Critical couplings of the finite-range well r(1 − r³) in two dimensions, from Birman–Schwinger traces

In the continuum in two dimensions, H = −∇² − g v(r) (ħ = 1, mass ½), with v(r) = r(1 − r³) for r < 1 and v = 0 beyond. Bound states with |m| = 1 appear at couplings g₁ < g₂ < …. Bound the first two from the sums Tₙ = Σⱼ gⱼ⁻ⁿ, then repeat for |m| = 2 and for |m| = 3.

Bounds are rounded outwards (lower ones down, upper ones up). Percentages come from the printed numbers.

At zero energy the radial function is r f, with f″ + 3f′/r = −g v f and f(0) = 1. It joins 1/r at r = 1 when the Jost function D(g) = f(1) + f′(1)/2 vanishes. In f = Σ(−g)ⁿfₙ, with f₀ = 1, the step from v fₙ to fₙ₊₁ turns r^p into r^(p+2)/((p + 2)(p + 4)). With D = Σ(−g)ⁿdₙ, so that dₙ₊₁ = ∫₀¹ r v fₙ dr/2:

v f₀ = r − r⁴
f₁ = r³/15 − r⁶/48
d₁ = 1/6 − 1/12 = 1/12 ≈ 0.08333333
v f₁ = r⁴/15 − 7r⁷/80 + r¹⁰/48
f₂ = r⁶/720 − 7r⁹/7920 + r¹²/8064
d₂ = 1/180 − 7/1440 + 1/1152 = 1/640 = 0.0015625
v f₂ = r⁷/720 − r¹⁰/440 + 149r¹³/147840 − r¹⁶/8064
f₃ = r⁹/71280 − r¹²/73920 + 149r¹⁵/37699200 − r¹⁸/2903040
d₃ = 1/12960 − 1/10560 + 149/4435200 − 1/290304 = 1007/79833600 ≈ 0.00001261374
d₄ ≈ 5.641220×10⁻⁸, d₅ ≈ 1.600310×10⁻¹⁰

Decimals are shown rounded, and later steps use unrounded values. D is the determinant Π(1 − g/gⱼ) of a positive kernel, so T₁ = d₁, T₂ = d₁T₁ − 2d₂, and so on by Newton's identities:

T₂ = 1/144 − 1/320 = 11/2880 ≈ 0.003819444
T₃ = 11/34560 − 1/7680 + 1007/26611200 = 167/739200 ≈ 0.0002259199
T₄ = 167/8870400 − 11/1843200 + 1007/958003200 − 51449/228004761600 = 77039/5629747200 ≈ 0.00001368427
T₅ ≈ 8.316329×10⁻⁷

Positivity means Tₙ^(−1/n) < g₁ < Tₙ₋₁/Tₙ. By Bonferroni's inequalities, the first zero of D cut off at order n is a lower bound for odd n and an upper one for even n. A validated node count gives 16.444621 < g₁ < 16.444622, and brackets give each printed bound's relative error, from the middle of that interval.

n | Tₙ^(−1/n) | Tₙ₋₁/Tₙ | zero at order n
1 | 12.0 (27%) | none | 12.0 (27%)
2 | 16.18 (1.6%) | 21.9 (33%) | 18.3 (11%)
3 | 16.419 (0.16%) | 16.91 (2.8%) | 16.351 (0.57%)
4 | 16.4416 (0.018%) | 16.510 (0.40%) | 16.4492 (0.028%)
5 | 16.44423 (0.0024%) | 16.455 (0.063%) | 16.44447 (0.00092%)

Four traces also define a 2×2 Ritz problem, (T₁ − gT₂)(T₃ − gT₄) = (T₂ − gT₃)², or g² − 226.2244g + 3455.730 = 0. Its roots G₁ ≈ 16.4756 and G₂ ≈ 209.75 give g₁ ≤ 16.476, 2.1 times closer than T₃/T₄, and g₂ ≤ 210. Taking G₂⁻⁴ ≈ 5.17×10⁻¹⁰ out of T₄ raises that trace's bound from 16.44161 to g₁ ≥ 16.44177, which removes 5.3% of its error. Taking G₁⁻² ≈ 0.0036840 out of T₂ gives g₂ ≥ 85, which is 16% below the node count's g₂ ≈ 100.66.

For |m| = 2, the divisor is (p + 2)(p + 6) and D = f(1) + f′(1)/4:
v f₀ = r − r⁴
f₁ = r³/21 − r⁶/60
d₁ = 1/12 − 1/24 = 1/24 ≈ 0.04166667
v f₁ = r⁴/21 − 9r⁷/140 + r¹⁰/60
f₂ = r⁶/1260 − r⁹/1820 + r¹²/11520
d₂ = 1/504 − 1/560 + 1/2880 = 11/20160 ≈ 0.0005456349
d₃ = 1307/377395200, d₄ ≈ 1.293579×10⁻⁸
T₂ = 1/576 − 11/10080 = 13/20160 ≈ 0.0006448413
T₃ = 13/483840 − 11/483840 + 1307/125798400 = 29/1996800 ≈ 0.00001452324
T₄ = 29/47923200 − 143/406425600 + 1307/9057484800 − 342827/6625550131200 = 28289/81796915200 ≈ 3.458443×10⁻⁷
Then g² − 417.2771g + 15658.41 = 0, so 41.237 ≤ g₁ ≤ 41.70 and, from T₂, 119 ≤ g₂ ≤ 376.

For |m| = 3, the divisor is (p + 2)(p + 8) and D = f(1) + f′(1)/6:
v f₀ = r − r⁴
f₁ = r³/27 − r⁶/72
d₁ = 1/18 − 1/36 = 1/36 ≈ 0.02777778
v f₁ = r⁴/27 − 11r⁷/216 + r¹⁰/72
f₂ = r⁶/1944 − 11r⁹/29160 + r¹²/15552
d₂ = 1/972 − 11/11664 + 1/5184 = 13/46656 ≈ 0.0002786351
v f₂ = r⁷/1944 − 13r¹⁰/14580 + 103r¹³/233280 − r¹⁶/15552
f₃ = r⁹/262440 − 13r¹²/3149280 + 103r¹⁵/73483200 − r¹⁸/6718464
d₃ = 1/104976 − 13/1049760 + 103/20995200 − 1/1679616 = 61/41990400 ≈ 1.452713×10⁻⁶
d₄ ≈ 4.646532×10⁻⁹
T₂ = 1/1296 − 13/23328 = 5/23328 ≈ 0.0002143347
T₃ = 5/839808 − 13/1679616 + 61/13996800 = 1/388800 ≈ 2.572016×10⁻⁶
T₄ = 1/13996800 − 65/1088391168 + 61/1511654400 − 49561/2666558361600 ≈ 3.349074×10⁻⁸
Then g² − 673.2753g + 45306.27 = 0, so 73.92 ≤ g₁ ≤ 75.9 and, from T₂, 157 ≤ g₂ ≤ 598.

In these two cases node counts give g₁ ≈ 41.296 and 74.233, and g₂ ≈ 151.12 and 209.31, so g₂/g₁ goes from 6.12 to 3.66 and 2.82. Bargmann's 1/T₁ now falls short of g₁ by 42% and 52%, and T₂^(−1/2) by 4.6% and 8.0%. Since 75.9 < 85, the first |m| = 3 level binds before the second |m| = 1 level.